Extinction rate of a population with splitting and pair annihilation

Each site of an infinite chain is empty (0) or holds a particle (1). Strings of adjacent sites change as follows:
1 → 0 at rate 1
010 → 101 at rate 0.75
11 → 00 at rate 1.5
Bound the gap α above the empty state: the supremum of the rates at which the mean particle number decays exponentially from every finite start.

Bounds are rounded outwards (lower ones down, upper ones up). Percentages come from the printed bounds.

Let [w] count the occurrences of a pattern w, with * for any site, and let a prime denote the expected rate of change. Empty sites can be eliminated, as in [10] = [1] − [11]. Then
[1]′ = −0.25[1] − 4.5[11] + 0.75[111]
[11]′ = −3.5[11] + 1.5[1*1] − 4.5[111] − 0.75[1*11] − 0.75[11*1] + 1.5[1111]
[1*1]′ = 0.75[1] − 1.5[11] − 3.5[1*1] − 0.75[111] + 1.5[1**1] − 1.5[1*11] − 1.5[11*1] − 1.5[1111] − 0.75[1**11] + 0.75[1*111] − 0.75[11**1] + 0.75[111*1]
[111]′ = −6[111] + 0.75[1*11] + 0.75[11*1] − 4.5[1111] − 1.5[11*11] + 1.5[11111]

Lower bounds. These equations need not close. It is enough to find a combination F, at least a multiple of the particle number, with F′ ≤ −γF in every finite configuration; then α ≥ γ.
- F = [1] has F′ = −0.25[1] − 4.5[11] + 0.75[111]. On the configurations 1, 11, 101, 111, 1001, 1011, 1101, 1111, −F′/F is 0.25, 2.50, 0.25, 3.00, 0.25, 1.75, 1.75, 3.25. In general −F′ − 0.25F = 3.75[11] + 0.75[011] ≥ 0, so α ≥ 0.25.
- F = 50[1] − 36[11] − 18[1*1] + 23[111] = 19[1] + 8[01] + 18[001] + 5[010] has F′ = −26[1] − 72[11] + 9[1*1] + 75[111] − 27[1**1] + 71.25[1*11] + 71.25[11*1] − 130.5[1111] + 13.5[1**11] − 13.5[1*111] + 13.5[11**1] − 34.5[11*11] − 13.5[111*1] + 34.5[11111]. On the configurations 1, 11, 101, 111, 1001, 1011, 1101, 1111, −F′/F is 0.52, 1.94, 0.52, 1.66, 0.79, 1.01, 1.01, 1.64. In general −F′ − 0.52F = 2.94[11] + 1.18[111] + 30.39[0011] + 13.5[1001] + 43.89[1100] + 15[1111] + 13.5[00011] + 13.5[01001] + 0.36[01010] + 7.14[11011] ≥ 0, so α ≥ 0.52.

Upper bounds. Ending the process once its particles span more than 3 sites only speeds the decay. The shapes 1, 11, 101, 111 then have the generator G = [[−1.75,0,0.75,0], [2,−3.5,0,0], [2,0,−3.5,0], [3,2,1,−6]]. The vector f = (25, 21, 21, 28) has −Gf = (28, 23.5, 23.5, 30) ≤ 1.12f, so α ≤ 1.12. Widths 2, 4, 6, 9, 12 with f optimized give 1.75, 0.798, 0.682, 0.6531, 0.6484 (the last in 3 s).

An F with F′ ≥ −γF likewise gives α ≤ γ. Linear programs over the patterns up to each length, verified in integers, give:
length | α ≥ | α ≤ | seconds
1 | 0.250 | 4.00 | 0.2
2 | 0.250 | 1.64 | 0.2
3 | 0.525 | 1.25 | 0.2
4 | 0.557 | 0.909 | 0.2
5 | 0.635 | 0.757 | 0.3
6 | 0.6440 | 0.698 | 0.6
8 | 0.6472 | 0.660 | 18

So 0.6472 ≤ α ≤ 0.6484, a width of 0.19% of the upper bound. Counts of single sites reach 39% of the upper bound.